Building the Kantorovich potential of five electrons on 12 sites of a honeycomb lattice

A finite lattice model has five electrons, at most one per site. Along two unit vectors at 60°, the sites are A (5,0), B (2,1), C (3,1), D (5,1), E (6,1), F (1,2), G (3,2), H (4,2), J (1,3), K (2,3), L (4,3), M (0,4):

        A
   B C   D E
  F   G H
   J K   L
  M

The gate-screened pair energy 200(1/r − 1/√(r² + 36)) is rounded to w = 167, 83, 68, 45, 37, 29, 27, 22, 19, 17, 13 at squared distances r² = 1, 3, 4, 7, 9, 12, 13, 16, 19, 21, 27. The mean occupations are ρ = A 0.35, B 0.4, C 0.55, D 0.4, E 0.2, F 0.35, G 0.65, H 0.55, J 0.4, K 0.55, L 0.4, M 0.2. A plan is a mixture of configurations (lists of occupied sites) with these means, and V is the least mean repulsion of any plan. No quantum state with these occupations has less.

The pair energies are
   B   C   D   E   F   G   H   J   K   L   M
A 45  83 167  83  29  68  83  27  37  45  17
B    167  37  22 167  83  45  83  68  29  45
C         68  37  83 167  83  68  83  45  37
D            167  27  83 167  29  45  83  19
E                 17  45  83  19  29  68  13
F                     68  37 167  83  27  83
G                        167  83 167  83  45
H                             45  83 167  29
J                                167  37 167
K                                     68  83
L                                         27

Given any potential u on the sites, call a configuration's repulsion minus its sum of u its net energy. If c is the lowest of the 792 net energies, averaging gives V ≥ c + Σ u_i ρ_i. Start from the Hartree potential Σ_{j≠i} w_ij ρ_j, rounded: u = A 300, B 355, C 412, D 373, E 259, F 341, G 474, H 434, J 373, K 403, L 312, M 252. The lowest is BDGJL, with c = 630 − 355 − 373 − 474 − 373 − 312 = −1257, so V ≥ −1257 + 1886.8 = 629.8.

If every lowest configuration has at most k electrons in a set S, but ρ(S) > k, raising u on S by δ gains δ(ρ(S) − k), until a fuller configuration ties. Each step scans many sets for an S with a large gain. It lists the configurations that are lowest, then one that ties with them soonest and its present net energy.
1. S = ACGKM has ρ = 2.3 but gets 1 from BDGJL. ABHKM has 3 there, at 535 − 300 − 355 − 434 − 403 − 252 = −1209, so δ = 48/2 = 24. Now u = (324, 355, 436, 373, 259, 341, 498, 434, 373, 427, 312, 276), c = −1281, V ≥ 661.
2. S = GHKL has ρ = 2.15 but gets 2 from ABHKM, BDGJL. AFGKL has 3 there, at 675 − 324 − 341 − 498 − 427 − 312 = −1227, so δ = 54. Now u = (324, 355, 436, 373, 259, 341, 552, 488, 373, 481, 366, 276), c = −1389, V ≥ 669.1.
3. S = CG has ρ = 1.2 but gets at most 1 from ABHKM, AFGKL, BDGJL. CDGJL has 2 there, at 746 − 436 − 373 − 552 − 373 − 366 = −1354, so δ = 35. Now u = (324, 355, 471, 373, 259, 341, 587, 488, 373, 481, 366, 276), c = −1424, V ≥ 676.1.
4. S = GH has ρ = 1.2 but gets 1 from AFGKL, BDGJL, CDGJL. ABGHM has 2 there, at 627 − 324 − 355 − 587 − 488 − 276 = −1403, so δ = 21. Now u = (324, 355, 471, 373, 259, 341, 608, 509, 373, 481, 366, 276), c = −1445, V ≥ 680.3.
5. S = BCFGJKM has ρ = 3.1 but gets 3 from ABGHM, AFGKL, BDGJL, CDGJL. BDGKM has 4 there, at 675 − 355 − 373 − 608 − 481 − 276 = −1418, so δ = 27. Now u = (324, 382, 498, 373, 259, 368, 635, 509, 400, 508, 366, 303), c = −1526, V ≥ 683.
6. S = HJK has ρ = 1.5 but gets 1 from ABGHM, AFGKL, BDGJL, BDGKM, CDGJL. ACHKM has 2 there, at 618 − 324 − 498 − 509 − 508 − 303 = −1524, so δ = 2. Now u = (324, 382, 498, 373, 259, 368, 635, 511, 402, 510, 366, 303), c = −1528, V ≥ 684.
7. S = GHJK has ρ = 2.15 but gets 2 from ABGHM, ACHKM, AFGKL, BDGJL, BDGKM, CDGJL, CEFHK. AFGHK has 3 there, at 822 − 324 − 368 − 635 − 511 − 510 = −1526, so δ = 2. Now u = (324, 382, 498, 373, 259, 368, 637, 513, 404, 512, 366, 303), c = −1532, V ≥ 684.3.
8. S = ABCDEGHKL has ρ = 4.05 but gets 4 from ABGHM, ACHKM, AFGHK, AFGKL, BDGJL, BDGKM, BGHKM, CDGJL, CEFHK. ABGKL has 5 there, at 693 − 324 − 382 − 637 − 512 − 366 = −1528, so δ = 4. Now u = (328, 386, 502, 377, 263, 368, 641, 517, 404, 516, 370, 303), c = −1548, V ≥ 684.5.
9. S = ABCDF has ρ = 2.05 but gets at most 2 from ABGHM, ABGKL, ACHKM, AFGHK, AFGKL, BDGJL, BDGKM, BGHKM, CDGJL, CEFHK. ACFHK has 3 there, at 684 − 328 − 502 − 368 − 517 − 516 = −1547, so δ = 1. Now u = (329, 387, 503, 378, 263, 369, 641, 517, 404, 516, 370, 303), c = −1550, V ≥ 684.55.
10. S = BCGHJK has ρ = 3.1 but gets at most 3 from ABGHM, ABGKL, ACFHK, ACHKM, AFGHK, AFGKL, BDGJL, BDGKM, CDGJL, CEFHK. ABGHJ has 4 there, at 729 − 329 − 387 − 641 − 517 − 404 = −1549, so δ = 1. Now u = (329, 388, 504, 378, 263, 369, 642, 518, 405, 517, 370, 303), c = −1553, V ≥ 684.65.

The lowest configurations can now be mixed into ρ, and such a plan attains the bound:
probability | configuration | repulsion | sum of u
0.2 | CDGJL | 68 + 167 + 68 + 45 + 83 + 29 + 83 + 83 + 83 + 37 = 746 | 2299
0.2 | CEFHK | 37 + 83 + 83 + 83 + 17 + 83 + 29 + 37 + 83 + 83 = 618 | 2171
0.15 | BDGJL | 37 + 83 + 83 + 29 + 83 + 29 + 83 + 83 + 83 + 37 = 630 | 2183
0.1 | ACFHK | 83 + 29 + 83 + 37 + 83 + 83 + 83 + 37 + 83 + 83 = 684 | 2237
0.05 | ABGHJ | 45 + 68 + 83 + 27 + 83 + 45 + 83 + 167 + 83 + 45 = 729 | 2282
0.05 | ABGHM | 45 + 68 + 83 + 17 + 83 + 45 + 45 + 167 + 45 + 29 = 627 | 2180
0.05 | ABGKL | 45 + 68 + 37 + 45 + 83 + 68 + 29 + 167 + 83 + 68 = 693 | 2246
0.05 | ACHKM | 83 + 83 + 37 + 17 + 83 + 83 + 37 + 83 + 29 + 83 = 618 | 2171
0.05 | AFGHK | 29 + 68 + 83 + 37 + 68 + 37 + 83 + 167 + 167 + 83 = 822 | 2375
0.05 | BDGKM | 37 + 83 + 68 + 45 + 83 + 45 + 19 + 167 + 45 + 83 = 675 | 2228
0.05 | BGHKM | 83 + 45 + 68 + 45 + 167 + 167 + 45 + 83 + 29 + 83 = 815 | 2368
Hence V = 0.2·746 + 0.2·618 + 0.15·630 + 0.1·684 + 0.05·729 + 0.05·627 + 0.05·693 + 0.05·618 + 0.05·822 + 0.05·675 + 0.05·815 = 684.65, which is 258.63 below the mean field, Σ_{i<j} w_ij ρ_i ρ_j ≈ 943.28. Relative to that 258.63, the gap was 21% initially, 6.0% after step 2, 0.64% after step 5, 0.058% after step 8 and 0.039% after step 9.